Weighted clusters for the spin-1/2 Heisenberg model on the bilayer J₁–J₂ square lattice, J = (1, 1, 1)

Spins 1/2 sit on the infinite bilayer J₁–J₂ square lattice. Its 2D cell has two sites (A1, A2), and A1(1,0) is A1 shifted by (1,0) cells. Each cell's nine bonds form three symmetry classes:
class 1, J₁ = 1: A1–A1(1,0), A1–A1(0,1), A2–A2(1,0), A2–A2(0,1) (in a layer, making separate nets)
class 2, J₂ = 1: A1–A1(1,1), A1–A1(1,−1), A2–A2(1,1), A2–A2(1,−1) (in a layer, making separate nets)
class 3, J₃ = 1: A1–A2 (rungs, making dimers)
H = Σ J Sᵢ·Sⱼ counts each bond once, with ħ = 1. Bound the ground-state energy per site, e.

Bounds are rounded outwards (lower ones down, upper ones up). Unless stated otherwise, gaps and percentages come from the printed numbers.

Let c₁, c₂, c₃ be the means of ⟨S·S⟩ over each class. Then e = 2c₁ + 2c₂ + 0.5 c₃. Adding angular momenta shows 4c₁ + 4c₂ + c₃ ≥ −11/4 on a nine-arm star. Multiplying by 0.5 gives e ≥ −1.3750.

Any state bounds e from above. These repeat a unit along the given cell vectors, perhaps with commuting or disjoint gates on top, so that interval arithmetic can evaluate them on the infinite lattice.
optimized unit | repeated by | e ≤
four unentangled spins | (1,0) (0,2) | −0.625 + 10⁻⁶
four spins with 18 commuting gates exp(−iθSᶻSᶻ), one a bond, in local axes | (1,0) (0,2) | −0.7797
one 16-site cluster | (2,2) (2,−2) | −0.7353
one 16-site cluster joined by four 4-site gates | (2,2) (2,−2) | −0.7804

For Anderson's cluster bound, spread one cell's total couplings, 4 for c₁, 4 for c₂ and 1 for c₃, over the matching terms in a cluster, to make an operator W. Averaged over its symmetry copies, ⟨W⟩ = 2e in the ground state, so e ≥ λ/2 for its lowest eigenvalue λ. The weights can be tuned, and other terms added with weights that cancel over equivalent places, since neither changes that average. These are six of 49 clusters tried with tuned weights, each the best trade-off of bound and simplicity in its size range, except IV, picked as a weaker contrast:
I, a triangle with three of its 15 neighbours: A1, A1(1,0), A1(0,−1), A1(1,−1), A2, A1(−1,1)
II, a triangle with four of its 15 neighbours: A1, A1(1,0), A1(0,−1), A1(1,−1), A2, A1(1,1), A1(−1,−1)
III, A1 with its nine neighbours: A1, A2, A1(1,0), A1(−1,0), A1(0,1), A1(0,−1), A1(1,1), A1(1,−1), A1(−1,1), A1(−1,−1)
IV, a class-3 bond with eight of its 16 neighbours: A1, A2, A1(1,0), A1(−1,0), A1(0,1), A1(0,−1), A2(1,0), A2(−1,0), A2(0,1), A2(0,−1)
V, A1 with its nine neighbours and two further sites: A1, A1(−1,0), A1(1,0), A1(0,1), A1(0,−1), A1(−1,1), A1(−1,−1), A2, A1(1,1), A1(1,−1), A1(0,2), A1(0,−2)
VI, a class-1 bond with its twelve neighbours and two further sites: A1, A1(1,0), A2, A2(1,0), A1(−1,0), A1(2,0), A2(−1,0), A2(2,0), A1(0,1), A1(0,−1), A1(1,1), A1(1,−1), A1(−1,1), A1(−1,−1), A1(2,1), A1(2,−1)

The table has certified lower bounds on e, with the number of free weights in brackets. The gap is from a row's best bound to the best trial state's energy, relative to that energy's magnitude, 0.7804.
cluster | sites | bonds by class | equal weights | tuned weights | added pair terms | added four-site terms | gap | seconds
I | 6 | 4+3+1 | −1.2704 | −1.1273 (3) | −1.1225 (4) | −1.1225 (5) | 44% | <0.1
II | 7 | 6+4+1 | −1.1801 | −1.0159 (4) | −1.0113 (5) | −1.0068 (11) | 29% | <0.1
III | 10 | 12+8+1 | −1.0619 | −0.9160 (2) | −0.9121 (3) | −0.9031 (11) | 16% | 0.4
IV | 10 | 8+8+5 | −1.1515 | −1.1304 (1) | none free | none free | 45% | 0.5
V | 12 | 14+12+1 | −1.1520 | −0.9159 (6) | −0.9078 (13) | −0.8988 (148) | 15% | 27
VI | 16 | 20+12+4 | −1.1151 | −0.9060 (10) | −0.8893 (27) | not run | 14% | 30
On VI, tuned weights close 62% of the gap from −1.1151 and added pair terms 5.0%. The 7 sites of II beat the 10 of IV by 0.1236.

Number the sites of VI from 1 to 16. Each row's terms share its weight evenly.
for | terms | equal weight | mean in a ground state of that W | tuned weight
c₁ | 1–2 | 0.2 | −0.199 | 0.641
c₁ | 1–5, 2–6 | 0.4 | −0.170 | 0.631
c₁ | 1–9, 1–10, 2–11, 2–12 | 0.8 | 0.200 | 1.653
c₁ | 3–4 | 0.2 | −0.355 | 0.005
c₁ | 3–7, 4–8 | 0.4 | −0.480 | 0.007
c₁ | 5–13, 5–14, 6–15, 6–16 | 0.8 | 0.186 | 0.339
c₁ | 9–11, 10–12 | 0.4 | −0.280 | 0.317
c₁ | 9–13, 10–14, 11–15, 12–16 | 0.8 | −0.379 | 0.407
c₂ | 1–11, 1–12, 2–9, 2–10 | 4/3 | −0.307 | 1.96
c₂ | 1–13, 1–14, 2–15, 2–16 | 4/3 | −0.376 | 1.786
c₂ | 5–9, 5–10, 6–11, 6–12 | 4/3 | −0.393 | 0.254
c₃ | 1–3, 2–4 | 0.5 | −0.252 | 0.97
c₃ | 5–7, 6–8 | 0.5 | −0.383 | 0.03
Equal weights let c₁ be −0.480 on 3–7 but 0.200 on the equivalent 1–9. Tuning gives these two terms the weights 0.0035 and 0.41, and both means become −0.038 in a mixture of the tuned W's lowest states. For total Sᶻ = 2, 3, 4, 5, 6, W's lowest levels are −1.8119, −1.8119, −1.8119, −1.7775, −1.7312, and no other sector goes below the least of them. With these rounded weights, interval Cholesky factorization proves W ≥ −1.8120, so e ≥ −0.9060.

That optimum still tells apart operators that the lattice makes equivalent. Added terms equalize the sets (a), (b) and (c) in turn, each the best of up to four tried, using eight of the 17 further free weights.
set | added terms | mean just before its turn | weight
(a) | S·S on 1–6, 2–5 | 0.211 | −1.054
(a) | S·S on 3–8, 4–7 | 0.224 | 0.139
(a) | S·S on 9–10, 11–12 | 0.228 | 0.362
(a) | S·S on 9–15, 10–16, 11–13, 12–14 | 0.237 | 0.207
(a) | S·S on 13–14, 15–16 | 0.242 | 0.346
(b) | S·S on 1–8, 2–7 | −0.178 | 0.185
(b) | S·S on 3–6, 4–5 | −0.302 | −0.185
(c) | S·S on 1–15, 1–16, 2–13, 2–14 | 0.022 | −0.185
(c) | S·S on 5–11, 5–12, 6–9, 6–10 | 0.016 | −0.164
(c) | S·S on 9–12, 10–11 | 0.047 | 0.187
(c) | S·S on 9–14, 10–13, 11–16, 12–15 | 0.043 | 0.162
The 13 earlier weights are now 0.637, 0.581, 1.828, 0.012, 0.003, 0.475, 0.222, 0.242, 1.984, 1.856, 0.16, 0.929, 0.071. With this rounding, W ≥ −1.7820, so e ≥ −0.8910, a gain of 0.015. With unrounded weights, the three steps bring 41.4%, 39.2% and 19.4% of the gain. The table's −0.8893 comes from a separate certificate, with all 27 free weights tuned to seven decimals.

The best lower bound is the table's entry for VI with added pair terms, whose certificate isn't printed. So −0.8893 ≤ e ≤ −0.7804, which is 0.1554 to 0.2643 below the unentangled state's −0.625. Diagonalizing 20 sites with periods (3,−1) (1,3) gives an uncertified −0.6442, which the upper bound rules out for the infinite lattice.
uncertified mean | optimum of cluster VI | best trial state | difference × coefficient in e
c₁ | −0.0340 | −0.0382 | −0.0084
c₂ | −0.3274 | −0.2700 | 0.1148
c₃ | −0.3330 | −0.3279 | 0.0026
The last column adds up to 0.1090, which differs from cluster VI's gap of 0.1089 owing to rounding.

Retuning cluster V, without added terms, at other values of J₂ gives these bounds, beside its uncertified means:
J₂ | e ≥ | c₁ | c₂ | c₃
0.25 | −0.7481 | −0.34 | 0.23 | −0.37
0.5 | −0.6875 | −0.20 | −0.04 | −0.48
0.75 | −0.7688 | −0.08 | −0.25 | −0.44
1.25 | −1.0818 | −0.03 | −0.34 | −0.32
1.5 | −1.2556 | −0.03 | −0.35 | −0.29
2 | −1.6140 | −0.02 | −0.36 | −0.26
Used as a trial state at another J₂, the original ground state has energy e + (2c₂)(J₂ − 1), which can't be below that row's bound. Since e ≤ −0.7804, J₂ = 2 gives c₂ ≥ (−1.6140 + 0.7804)/2 ≥ −0.417 and J₂ = 0.5 gives c₂ ≤ (−0.6875 + 0.7804)/(−1) ≤ −0.092.